Ground-state bootstrap of two planar rotors with ferromagnetic coupling

The angles φⱼ have period 2π, and nⱼ = −i ∂/∂φⱼ has no cut-off. H = n₁² + n₂² + V, with
  V = cos 2φ₁ − 0.5 cos(φ₁ − φ₂) + 2 cos 2φ₂.
Bound the ground energy E₀ on both sides.

Bounds are rounded outwards (lower ones down, upper ones up). Gaps and growth factors come from the printed numbers.

The ground state is invariant under (φ₁, φ₂) → (−φ₁, −φ₂) and (φ₁, φ₂) → (φ₁ + π, φ₂ + π). For an angle θ, write i[H, θ] = 2κm with [θ, m] = i, and V′ = i[m, V]. The stationarity of m sin tθ is the recursion 2κt⟨m cos tθ m⟩ = ⟨V′ sin tθ⟩ − ½κt³⟨cos tθ⟩. For instance, at t = 1:
  θ = 2φ₁: κ = 4, m = 0.5n₁, V′ = −sin 2φ₁ + 0.25 sin(φ₁ − φ₂)
    ⟨m cos θ m⟩ = (−4 − 16⟨cos 2φ₁⟩ + ⟨cos(φ₁ + φ₂)⟩ + 4⟨cos 4φ₁⟩ − ⟨cos(3φ₁ − φ₂)⟩)/64
  θ = φ₁ − φ₂: κ = 2, m = 0.5n₁ − 0.5n₂, V′ = −sin 2φ₁ + 0.5 sin(φ₁ − φ₂) + 2 sin 2φ₂
    ⟨m cos θ m⟩ = (1 − 6⟨cos(φ₁ + φ₂)⟩ − 4⟨cos(φ₁ − φ₂)⟩ + 2⟨cos(3φ₁ − φ₂)⟩ − ⟨cos(2φ₁ − 2φ₂)⟩ + 4⟨cos(φ₁ − 3φ₂)⟩)/16
  θ = 2φ₂: κ = 4, m = 0.5n₂, V′ = −0.25 sin(φ₁ − φ₂) − 2 sin 2φ₂
    ⟨m cos θ m⟩ = (−8 + ⟨cos(φ₁ + φ₂)⟩ − 16⟨cos 2φ₂⟩ − ⟨cos(φ₁ − 3φ₂)⟩ + 8⟨cos 4φ₂⟩)/64

For a real periodic F, H is the local energy ε = (H exp F)/exp F plus a positive form in the operators ∂ⱼ − ∂ⱼF. Take
  F = −0.22 cos 2φ₁ + 0.09 cos(φ₁ − φ₂) − 0.35 cos 2φ₂
  ∂₁F = 0.44 sin 2φ₁ − 0.09 sin(φ₁ − φ₂)
  ∂₂F = 0.09 sin(φ₁ − φ₂) + 0.7 sin 2φ₂
  ε = −0.3499 + 0.12 cos 2φ₁ + 0.1026 cos(φ₁ + φ₂) − 0.32 cos(φ₁ − φ₂) + 0.6 cos 2φ₂ + 0.0968 cos 4φ₁ − 0.0396 cos(3φ₁ − φ₂) + 0.0081 cos(2φ₁ − 2φ₂) − 0.063 cos(φ₁ − 3φ₂) + 0.245 cos 4φ₂
A sum of squares proves ε ≥ −1.21, so E₀ ≥ −1.21.

At level L, an operator O combines products of up to L of V's exponentials, and of up to L − 1 with one nⱼ. Every state has ⟨O†O⟩ ≥ 0, and the ground state is stationary and has ⟨O†[H, O]⟩ ≥ 0 too. The least and greatest ⟨H⟩ that they allow bound E₀, by exactly checked semidefinite duals. The gap is from the lower bound to the best trial energy, relative to the energy gained from V, −E₀ ≈ 0.688.

L | operators | lower, from ⟨O†O⟩ alone | lower | upper | gap | seconds
1 | 9 | −1.108 | −0.892 | none | 0.30 | 0.08
2 | 35 | −0.718 | −0.6913 | 0.662 | 0.0043 | 0.4
3 | 85 | −0.6895 | −0.68834091 | 0.278 | 1.2×10⁻⁶ | 6

Trial states give E₀ ≤ −0.609 (a product state) and E₀ ≤ −0.68834006 (all |nⱼ| ≤ 15). With constraints left out at level 2:

restriction | lower | distance from the best trial energy grows by
only multiples of one term's angle | −0.717 | ×9.7
⟨O†[H, O]⟩ ≥ 0 only at level 1, stationarity kept | −0.711 | ×7.7
no product of two exponentials | −0.746 | ×19
no new operator uses φ₁ − φ₂ | −0.741 | ×18
no new operator uses 2φ₂ | −0.769 | ×27

The constraints bound other means too. The last two columns are uncertified.

mean of | certified at level 2, with ⟨H⟩ ≤ the trial energy | an optimum of ⟨O†O⟩ ≥ 0 at level 1 | product state
cos(φ₁ − φ₂) | [0.373, 0.469] | 0.48 | 0.35
cos 2φ₁ | [−0.307, −0.266] | −0.44 | −0.29
cos 2φ₂ | [−0.468, −0.432] | −0.54 | −0.46
n₁² | [0.196, 0.260] | 0.24 | 0.25
n₁n₂ | [−0.035, −0.019] | 0.00083 | 0 within 10⁻⁴
n₂² | [0.442, 0.524] | 0.41 | 0.54

Second-order perturbation theory gives −0.687500, which is provably too high.